Energy bounds for the spin-1 XXZ chain with correlated random bonds

An infinite chain has spins Sₙ of length 1 (ħ = 1). A bond of type A adds SˣₙSˣₙ₊₁ + SʸₙSʸₙ₊₁ + 0.5 SᶻₙSᶻₙ₊₁ to H, and one of type B adds 0.75 (SˣₙSˣₙ₊₁ + SʸₙSʸₙ₊₁) + 0.375 SᶻₙSᶻₙ₊₁. The letters form a Markov chain: A follows A with probability 1/3, and follows B with probability 1/4. Bound the ground-state energy per site, e.

Bounds are rounded outwards (lower ones down, upper ones up). Gaps and percentages come from the printed numbers.

A and B have frequencies 3/11 and 8/11. Share each term equally among the windows of three spins that hold it. H is the sum of the windows' operators, so e is at least the mean of their lowest levels.

bonds | frequency | operator | lowest level
AA | 1/11 | 0.5 (Sˣ₁Sˣ₂ + Sʸ₁Sʸ₂) + 0.25 Sᶻ₁Sᶻ₂ + 0.5 (Sˣ₂Sˣ₃ + Sʸ₂Sʸ₃) + 0.25 Sᶻ₂Sᶻ₃ | −(1 + √97)/8 ≈ −1.3561
AB | 2/11 | 0.5 (Sˣ₁Sˣ₂ + Sʸ₁Sʸ₂) + 0.25 Sᶻ₁Sᶻ₂ + 0.375 (Sˣ₂Sˣ₃ + Sʸ₂Sʸ₃) + 0.1875 Sᶻ₂Sᶻ₃ | −1.1900
BA | 2/11 | 0.375 (Sˣ₁Sˣ₂ + Sʸ₁Sʸ₂) + 0.1875 Sᶻ₁Sᶻ₂ + 0.5 (Sˣ₂Sˣ₃ + Sʸ₂Sʸ₃) + 0.25 Sᶻ₂Sᶻ₃ | −1.1900
BB | 6/11 | 0.375 (Sˣ₁Sˣ₂ + Sʸ₁Sʸ₂) + 0.1875 Sᶻ₁Sᶻ₂ + 0.375 (Sˣ₂Sˣ₃ + Sʸ₂Sʸ₃) + 0.1875 Sᶻ₂Sᶻ₃ | −(3 + 3√97)/32 ≈ −1.0171

So e ≥ −1.1108.

From above, cut the chain into blocks in symmetrized ground states, so that cut bonds average to zero. For example, open blocks have ground energies −1.686 for A, −1.265 for B, −4.011 for AAA, −3.646 for AAB, −3.763 for ABA, −3.382 for ABB, −3.289 for BAB and −3.008 for BBB. Cuts chosen from left to right, each after seeing the bonds of the longest allowed block and the next bond, give e ≤ −0.689 for blocks of up to 2 spins, −0.827 for 4, −0.884 for 6 and −0.914 for 8.

In the optimized lower bounds below, each window may pass to the next any operator on their common spins, which can beat the shares printed above. A gap is the distance to −0.914, as a fraction of |e| ≈ 0.914.

spins | words | equal shares | gap | optimized | gap | time
3 | 4 | −1.1108 | 22% | −1.092 | 19% | 0.4 s
4 | 8 | −1.096 | 20% | −1.067 | 17% | 2 s

Hence −1.067 ≤ e ≤ −0.914. The lower bound comes from the optimized windows of four spins in this table, by a separate certificate that is not printed. As an uncertified estimate, a matrix-product state on a typical sample of 1500 bonds has −1.003 per site, which suggests that roughly 58% of this gap is the upper bound's.